Freezing one spin at a time: a lower bound for sesquifulvalene in the Hubbard model

The molecule is C₁₂H₁₀, with the SMILES C1=CC=CC(=C2C=CC=C2)C=C1. Its 12 carbons, numbered in that order, have one π orbital each, and the 13 bonds are 1–2–…–10, 11–12, 1–12, 5–11 and 6–10. The Hamiltonian is H = −t Σ hᵢⱼ + U Σ nᵢ↑nᵢ↓, where hᵢⱼ = Σσ (c†ᵢσ cⱼσ + h.c.) hops along a bond. Here t = 1 and U = 2, so energies are in units of t.

We bound E₀, the lowest energy of this finite lattice model with 12 π electrons, from below using only 12×12 matrices.

Bounds are rounded outwards (lower ones down, upper ones up), unless marked “about”. Gaps and percentages come from the printed numbers.

The Hückel levels are −2.284, −1.893, −1.354, −1.247, −0.618, −0.570, 0.445, 0.473, 1.465, 1.618, 1.802 and 2.162, so 12 free electrons close a shell below a gap of 1.015. Minimizing the one-body part and the interaction separately gives about −15.93. From above, the best determinant found gives −9.829 and a Lanczos vector of spin 0 over 853,776 determinants gives E₀ ≤ −10.574, a correlation energy of 0.745.

Every multiplet has a state with six electrons of each spin. Write H = H↑ + H↓, where H↑ has the up spins' one-body terms and half of the interaction. The down electrons don't move in H↑ (a Falicov–Kimball model), so its minimum is found by freezing them on six atoms, raising those by 1, and filling the lowest six levels. H↓ has the same minimum. There are 924 patterns, in 308 symmetry classes, and all were bounded in interval arithmetic in 0.03 s. These are the lowest eight and the highest two. A bond is cut if just one of its ends holds a frozen electron.

frozen on | equivalent patterns | bonds cut | moving electrons there | energy ≥
{1, 3, 5, 7, 9, 11} | 4 | 11 | 1.92 | −5.5428
{1, 3, 5, 7, 10, 11} | 2 | 11 | 1.95 | −5.5233
{1, 3, 5, 7, 9, 12} | 4 | 11 | 1.96 | −5.5213
{2, 3, 4, 5, 7, 12} | 4 | 7 | 2.14 | −5.5107
{1, 3, 5, 7, 10, 12} | 2 | 11 | 1.98 | −5.5081
{1, 2, 3, 5, 7, 12} | 2 | 7 | 2.15 | −5.5046
{2, 3, 4, 5, 8, 12} | 4 | 7 | 2.15 | −5.5043
{1, 3, 4, 5, 8, 11} | 4 | 7 | 2.15 | −5.4995
{3, 6, 7, 8, 9, 10} | 2 | 3 | 2.91 | −4.8068
{5, 6, 7, 8, 9, 10} | 1 | 2 | 3.09 | −4.7490

With {1, 3, 5, 7, 9, 11} frozen, the filled levels are −1.885, −1.462, −0.916, −0.792, −0.456 and −0.032, and the next is 0.887. No pattern cuts more than its 11 bonds. Before rounding, the filled levels add up to the table's first energy, so E₀ ≥ 2×(−5.5428) = −11.0856. That closes 90% of the distance from −15.93 to the upper bound and leaves 69% of the correlation energy.

Nothing yet makes the frozen and the moving electrons share one density, as the two spins do at Sᶻ = 0 in any multiplet. Adding Σ wᵢ(nᵢ↑ − nᵢ↓) to H↑ and subtracting it from H↓ leaves H unchanged, and keeps the halves mirror images. A moving electron now pays wᵢ and a frozen one −wᵢ. The table gives mean densities per spin and atom for the pattern above, each rounded on its own, and tuned values of w, with w₁ = 0.

equivalent atoms | frozen | moving | trial state | w
1, 2 | 1/2 | 0.47 | 0.46 | 0
3, 12 | 1/2 | 0.46 | 0.46 | −0.04
4, 11 | 1/2 | 0.47 | 0.46 | −0.05
5 | 1 | 0.32 | 0.45 | −0.01
6 | 0 | 0.67 | 0.56 | 0.09
7, 10 | 1/2 | 0.55 | 0.56 | 0.19
8, 9 | 1/2 | 0.55 | 0.56 | 0.18

lowest patterns now | bonds cut | filled levels' sum ≥ | Σw over the pattern | energy ≥
{1, 3, 5, 7, 9, 11} | 11 | −5.1639 | 0.27 | −5.4339
{2, 4, 6, 7, 8, 9} | 7 | −4.8425 | 0.59 | −5.4325
{3, 5, 7, 8, 9, 10} | 7 | −4.7421 | 0.69 | −5.4321
{1, 3, 6, 7, 9, 11} | 11 | −5.0586 | 0.37 | −5.4286
{1, 3, 5, 7, 8, 10} | 11 | −4.9133 | 0.51 | −5.4233
{1, 3, 5, 7, 10, 11} | 11 | −5.1416 | 0.28 | −5.4216

So E₀ ≥ 2×(−5.4339) = −10.8678, and the gap shrinks by 43%, to 39% of the correlation energy. For other U and electron numbers N the same steps give:

U | N | a lowest pattern at w = 0 | bonds cut | E₀ ≥ | with tuned w | E₀ ≤ (determinant)
−4 | 12 | {1, 3, 6, 7, 9, 11} | 11 | −32.044 | −31.938 | −29.420
0.5 | 12 | {1, 2, 3, 4, 5, 12} | 3 | −14.626 | −14.467 | −14.403
4 | 12 | {1, 3, 5, 7, 9, 11} | 11 | −8.044 | −7.946 | −5.367
8 | 12 | {1, 3, 5, 7, 9, 11} | 11 | −4.921 | −4.900 | −2.734
16 | 12 | {1, 3, 5, 7, 9, 11} | 11 | −2.662 | −2.662 | −1.373
2 | 10 | {2, 4, 7, 8, 10} | 8 | −11.932 | −11.849 | −10.901
2 | 14 | {3, 5, 6, 7, 8, 9, 12} | 8 | −8.181 | −8.080 | −7.094